Temple's bound for H₇⁶⁺ as a centred trigonal antiprism

Nucleus 1 (charge 1) is at (0,0,0); nuclei 2–4 (charge 1) are at height z = 3, 1.8 from the z axis, at azimuths 0°, 120° and 240°; nuclei 5–7 (charge 1) are at height z = −3, 1.8 from the z axis, at azimuths 60°, 180° and 300°. They are held fixed. An electron in ℝ³, at distances r₁, …, r₇ from them, has H = −½Δ − 1/r₁ − … − 1/r₇ in atomic units. We enclose its ground energy E from a trial function's mean ⟨H⟩ and variance σ².

Bounds are rounded outwards (lower ones down, upper ones up), and gaps come from the printed numbers. Each basis's ⟨H⟩ and Eckart's numerator are rounded up, and ρ and Eckart's denominator down.

The point group D₃d makes the sites within {2–7} equivalent. The distances, which the sums use unrounded, are
site | to 1 | to 2 | to 3 | to 4 | to 5 | to 6 | to 7 | others' charge/distance, summed | ⟨H⟩ in its 1s orbital
1 | 0 | 3.50 | 3.50 | 3.50 | 3.50 | 3.50 | 3.50 | 1.71 | −2.21
2 | 3.50 | 0 | 3.12 | 3.12 | 6.26 | 6.997 | 6.26 | 1.39 | −1.88

The ground state has no node, so the group leaves it unchanged, and all trial functions below are invariant too. If ρ is at most the next level of that symmetry, then ⟨(H−E)(H−ρ)⟩ ≥ 0, so E ≥ ⟨H⟩ − σ²/(ρ − ⟨H⟩) once ⟨H⟩ < ρ. Birman–Schwinger with N Sturmian shells on each of the 7 sites and a bounded tail certifies these floors under the first three such levels:
N | lowest | second | third | time
2 | −4.51 | −4.50 | −3.22 | 40 ms
4 | −2.59 | −2.48 | −1.88 | 30 ms
6 | −2.31 | −2.09 | −1.45 | 50 ms
8 | −2.28 | −1.99 | −1.39 | 90 ms
12 | −2.27 | −1.96 | −1.38 | 0.5 s
18 | −2.259 | −1.948 | −1.376 | 8.1 s
So take ρ = −1.95.

As a first trial function u, add up
e^(−0.08r₁²) + 10e^(−0.4r₁²) + 7e^(−2.5r₁²);
2e^(−0.4rᵢ²) + e^(−2.5rᵢ²) for i = 2–7.
With T = −½Δ and V = T − H, normalized u has ⟨T⟩ = 0.439, ⟨V⟩ = 2.666, ‖Tu‖² = 0.739, 2⟨Tu,Vu⟩ = 3.470 and ⟨V²⟩ = 7.958. So ⟨H⟩ is in [−2.228, −2.227] and σ² = ‖Hu‖² − ⟨H⟩² ≈ 0.739 − 3.470 + 7.958 − 4.960, from unrounded integrals, is at most 0.267, which gives E ≥ −2.228 − 0.267/0.277 ≥ −3.20.

Now give each site Gaussians with exponents 0.02×2.5ʲ, j = 0–31 for s, 1–10 for p, 1–6 for d and 2–4 for f, and keep their combinations of that symmetry; the interval integrals take 18 s. Temple uses the Ritz vector, and Lehmann's bound is Temple's maximized over the basis, which grows in j or in angular momentum, whichever gives the smaller σ². The split is the percentage of σ² within 0.12 of a site, from 0.12 to 1.2, and beyond 1.2 (uncertified).
basis | size | ⟨H⟩ | σ² ≤ | split | Temple | Lehmann | its gap/(−E)
s, j≤3 | 8 | −2.192 | 0.278 | 34/52/14 | −3.35 | −3.19 | 44%
s, j≤6 | 14 | −2.240 | 0.216 | 77/16/7 | −2.99 | −2.83 | 26%
s, j≤10 | 22 | −2.242 | 0.0631 | 64/13/23 | −2.46 | −2.43 | 8.3%
s, j≤15 | 32 | −2.2421 | 0.0275 | 18/29/53 | −2.337 | −2.300 | 2.6%
sp, j≤15 | 52 | −2.2546 | 0.0101 | 41/14/45 | −2.288 | −2.284 | 1.3%
spd, j≤15 | 76 | −2.2571 | 0.00408 | 96/1/3 | −2.271 | −2.270 | 0.57%
spd, j≤20 | 86 | −2.25711 | 0.000592 | 70/8/22 | −2.2591 | −2.2589 | 0.079%
spd, j≤25 | 96 | −2.257115 | 0.000231 | 23/20/57 | −2.25787 | −2.25768 | 0.025%
spdf, j≤25 | 108 | −2.257149 | 7.45×10⁻⁵ | 54/11/35 | −2.25740 | −2.25737 | 0.0098%
spdf, j≤31 | 120 | −2.2571497 | 3.69×10⁻⁵ | 8/21/71 | −2.257270 | −2.257244 | 0.0042%
In the last row Temple's bound is 3.69×10⁻⁵/0.307 ≈ 0.00012 under ⟨H⟩, and beats the Sturmian floor −2.259.

Raising the top exponent from 18626 to 1.8×10⁶ divides σ² by 6.9 and lifts Temple's bound by 0.012, while the unrounded ⟨H⟩ moves by 8×10⁻⁹. A missing cusp costs variance in proportion to (charge × ψ)² at the site. The best ψ has |ψ| = 0.48 at {1} and |ψ| = 0.10 at {2–7}, which, counting every site, predicts shares of 79% and 21%; within 0.12 of the sites, the row spd, j≤15 has 78% and 22%. In the row s, j≤15, Lehmann's vector cuts Temple's error, measured from −2.2571497, 1.9-fold although only 85% of it is the wanted state; 14% is the last row's second Ritz state, at −1.94.

Leaving out some of the 120 functions moves the two unrounded bounds as follows:
left out | ⟨H⟩ rises by | Lehmann falls by
j>10 | 7.4×10⁻⁶ | 0.11
exponents up to 0.05 | 3.9×10⁻⁷ | 4.3×10⁻⁶
p | 0.00050 | 0.0042
d | 0.0016 | 0.0094
f | 3.4×10⁻⁵ | 0.00031
those on {1} | 0.049 | 0.011
those on {2–7} | 0.017 | 0.011

The second level's floor from N = 4, −2.48, is under E itself and can't serve as ρ. With ρ = −2.09 from N = 6, Temple's last gap would be 0.00022 in place of 0.00012. Ignoring symmetry, ρ couldn't exceed the first excited level, about −2.088 (uncertified), which would widen the gap at least 1.8-fold. Lehmann's method with two levels under ρ = −1.38 gives E ≥ −2.257182. Its floor for the second level of this symmetry, with the second Ritz value, puts that level in [−1.944438, −1.944397], which is [0.312711, 0.312785] above E. By Eckart's inequality, at most (⟨H⟩ − E)/(ρ − E) ≤ 3.3×10⁻⁵/0.307 ≤ 0.00011 of the last Ritz vector's squared norm lies outside the true state. Altogether −2.257182 ≤ E ≤ −2.2571497.